Weighted clusters for the spin-1/2 XY model on the bond-decorated Shastry–Sutherland lattice, J = (1, 1, 1), Δ = 0

Spins 1/2 sit on the infinite Shastry–Sutherland lattice with an extra site on every bond. Its 2D cell has 14 sites (A1 to A4, B1 to B8, C1, C2), and B6(0,−1) is B6 shifted by (0,−1) cells. Each cell's 20 bonds form three symmetry classes:
class 1, J₁ = 1: A1–B3, A1–B4, A2–B2, A2–B5, A3–B6(0,−1), A3–B8, A4–B1, A4–B7 (making three-site paths)
class 2, J₂ = 1: A1–B1, A1–B2, A2–B4(1,0), A2–B6, A3–B5, A3–B7, A4–B3(0,−1), A4–B8(−1,0) (making three-site paths)
class 3, J₃ = 1: A1–C1, A2–C2, A3–C1(1,−1), A4–C2 (making three-site paths)
H = Σ J (SˣᵢSˣⱼ + SʸᵢSʸⱼ + Δ SᶻᵢSᶻⱼ) counts each bond once, with Δ = 0 and ħ = 1. Bound the ground-state energy per site, e.

Bounds are rounded outwards (lower ones down, upper ones up). Unless stated otherwise, gaps and percentages come from the printed numbers.

Let t₁, t₂, t₃ be the means of ⟨SˣSˣ + SʸSʸ⟩ over each class and z₁, z₂, z₃ those of ⟨SᶻSᶻ⟩ over each class. Then e = (4/7)t₁ + (4/7)t₂ + (2/7)t₃. One bond splits by its total Sᶻ, with levels −0.5, 0.5, 0. Term by term, e ≥ −(10/7) × 0.5 > −0.7143.

Any state bounds e from above. These repeat a unit along the given cell vectors, perhaps with commuting or disjoint gates on top, so that interval arithmetic can evaluate them on the infinite lattice.
optimized unit | repeated by | e ≤
14 unentangled spins | (1,0) (0,1) | −0.3571
14 spins with 20 commuting gates exp(−iθSᶻSᶻ), one a bond, in local axes | (1,0) (0,1) | −0.3924
one 14-site cluster | (1,0) (0,1) | −0.3855
two 14-site clusters joined by seven 4-site gates | (1,1) (1,−1) | −0.3948

For Anderson's cluster bound, spread one cell's total couplings, 8 for t₁, 8 for t₂, 4 for t₃, 0 for z₁, 0 for z₂ and 0 for z₃, over the matching terms in a cluster, to make an operator W. Averaged over its symmetry copies, ⟨W⟩ = 14e in the ground state, so e ≥ λ/14 for its lowest eigenvalue λ. The weights can be tuned, and other terms added with weights that cancel over equivalent places, since neither changes that average. These are six of 50 clusters tried with tuned weights, each the best trade-off of bound and simplicity in its size range, except V, picked as a weaker contrast:
I, A1 with its five neighbours: A1, C1, B3, B4, B1, B2
II, A1 with its five neighbours and two further sites: A1, C1, B3, B4, B1, B2, A2, A4
III, A1 with its five neighbours and three further sites: A1, C1, A3(−1,1), B3, B4, B1, B2, A2(−1,0), A4(0,1)
IV, A1 with its five neighbours and six further sites: A1, C1, A3(−1,1), B1, B2, A2, A4, C2, B3, B4, A2(−1,0), A4(0,1)
V, an octagon with four of its twelve neighbours: A1, B2, A2, B6, A3(0,1), B7(0,1), A4(0,1), B3, C1, C2, C1(1,0), C2(0,1)
VI, A1 with its five neighbours and eight further sites: A1, C1, A3(−1,1), B1, B2, A2, A4, C2, B3, B4, A2(−1,0), A4(0,1), B6, B8(−1,0)

The table has certified lower bounds on e, with the number of free weights in brackets. The gap is from a row's best bound to the best trial state's energy, relative to that energy's magnitude, 0.3948.
cluster | sites | bonds by class | equal weights | tuned weights | added pair terms | added four-site terms | gap | seconds
I | 6 | 2+2+1 | −0.4286 | none free | none free | none free | 8.6% | <0.1
II | 8 | 4+2+1 | −0.4326 | −0.4194 (2) | none free | none free | 6.2% | 0.4
III | 9 | 2+4+2 | −0.4382 | −0.4155 (4) | −0.4147 (6) | not run | 5.0% | 0.2
IV | 12 | 4+4+4 | −0.4584 | −0.4122 (8) | −0.4096 (20) | not run | 3.7% | 2
V | 12 | 4+4+4 | −0.4345 | none free | none free | not run | 10% | 0.3
VI | 14 | 4+6+4 | −0.4412 | −0.4108 (10) | −0.4074 (32) | not run | 3.2% | 14
On VI, tuned weights close 66% of the gap from −0.4412 and added pair terms 7.3%. The 9 sites of III beat the 12 of V by 0.0198.

Number the sites of IV from 1 to 12. Each row's terms share its weight evenly.
for | terms | equal weight | mean in a ground state of that W | tuned weight
t₁ | 1–9, 1–10 | 4 | −0.217 | 6.3
t₁ | 4–7, 5–6 | 4 | −0.371 | 1.7
t₂ | 1–4, 1–5 | 4 | −0.272 | 6.7
t₂ | 9–12, 10–11 | 4 | −0.438 | 1.3
t₃ | 1–2 | 1 | −0.168 | 3.3
t₃ | 2–3 | 1 | −0.458 | 0.7
t₃ | 6–8, 7–8 | 2 | −0.302 | 0
z₁ | 1–9, 1–10 | 0 | −0.039 | 0.7
z₁ | 4–7, 5–6 | 0 | −0.134 | −0.7
z₂ | 1–4, 1–5 | 0 | −0.063 | 0.4
z₂ | 9–12, 10–11 | 0 | −0.190 | −0.4
z₃ | 1–2 | 0 | −0.020 | 0.1
z₃ | 2–3 | 0 | −0.208 | −0.2
z₃ | 6–8, 7–8 | 0 | −0.087 | 0.1
Equal weights let t₂ be −0.438 on 9–12 but −0.272 on the equivalent 1–4. Tuning gives these two terms the weights 0.65 and 3.4, and both means become −0.289 in a mixture of the tuned W's lowest states. For total Sᶻ = 0, 1, 2, 3, 4, W's lowest levels are −5.7705, −5.7631, −5.6562, −5.4196, −4.9473, and no other sector goes below the least of them. With these rounded weights, interval Cholesky factorization proves W ≥ −5.7706, so e ≥ −0.4122.

That optimum still tells apart operators that the lattice makes equivalent. Added terms equalize the sets (a), (b) and (c) in turn, each the best of up to four tried, using four of the twelve further free weights.
set | added terms | mean just before its turn | weight
(a) | SˣSˣ + SʸSʸ on 1–8 | −0.205 | 0.45
(a) | SˣSˣ + SʸSʸ on 2–11, 2–12 | −0.251 | −0.45
(b) | SˣSˣ + SʸSʸ on 1–6, 1–7 | 0.225 | −0.42
(b) | SˣSˣ + SʸSʸ on 1–11, 1–12 | 0.225 | 0.04
(b) | SˣSˣ + SʸSʸ on 3–11, 3–12 | 0.264 | 0.38
(c) | SˣSˣ + SʸSʸ on 2–9, 2–10 | 0.264 | 0.38
(c) | SˣSˣ + SʸSʸ on 4–8, 5–8 | 0.249 | −0.38
The 14 earlier weights are now 7.27, 0.73, 5.79, 2.21, 3.53, 0.85, −0.38, −0.24, 0.24, 1.38, −1.38, 0.04, −0.65, 0.61. With this rounding, W ≥ −5.7410, so e ≥ −0.4101, a gain of 0.0021. With unrounded weights, the three steps bring 61%, 29% and 10% of the gain. The table's −0.4096 comes from a separate certificate, with all 20 free weights tuned to seven decimals.

The best lower bound is the table's entry for VI with added pair terms, whose certificate isn't printed. So −0.4074 ≤ e ≤ −0.3948, which is 0.0377 to 0.0503 below the unentangled state's −0.3571. Quantum Monte Carlo on 896 sites at temperature 1/40 gives an uncertified −0.3971 ± 0.0001, 82% of the way from the lower bound to the upper.
uncertified mean | optimum of cluster VI | best trial state | difference × coefficient in e
t₁ | −0.2847 | −0.2761 | 0.0049
t₂ | −0.2846 | −0.2764 | 0.0047
t₃ | −0.2872 | −0.2768 | 0.0030
z₁ | −0.0477 | −0.0453 | 0.0000
z₂ | −0.0473 | −0.0453 | 0.0000
z₃ | −0.0486 | −0.0453 | 0.0000
The last column adds up to 0.0126, which is cluster VI's gap.

Retuning cluster IV, without added terms, at other values of Δ gives these bounds, beside some of its uncertified means:
Δ | e ≥ | z₁ | z₂ | z₃
−0.6 | −0.3744 | −0.04 | −0.04 | −0.04
−0.4 | −0.3857 | −0.04 | −0.04 | −0.04
−0.2 | −0.3983 | −0.05 | −0.05 | −0.05
0.2 | −0.4271 | −0.05 | −0.05 | −0.05
0.4 | −0.4429 | −0.06 | −0.06 | −0.06
0.8 | −0.4771 | −0.06 | −0.06 | −0.06
Used as a trial state at another Δ, the original ground state has energy e + ((4/7)z₁ + (4/7)z₂ + (2/7)z₃)(Δ), which can't be below that row's bound. Since e ≤ −0.3948, Δ = 0.8 gives (4/7)z₁ + (4/7)z₂ + (2/7)z₃ ≥ (−0.4771 + 0.3948)/0.8 ≥ −0.103 and Δ = −0.6 gives (4/7)z₁ + (4/7)z₂ + (2/7)z₃ ≤ (−0.3744 + 0.3948)/(−0.6) ≤ −0.034.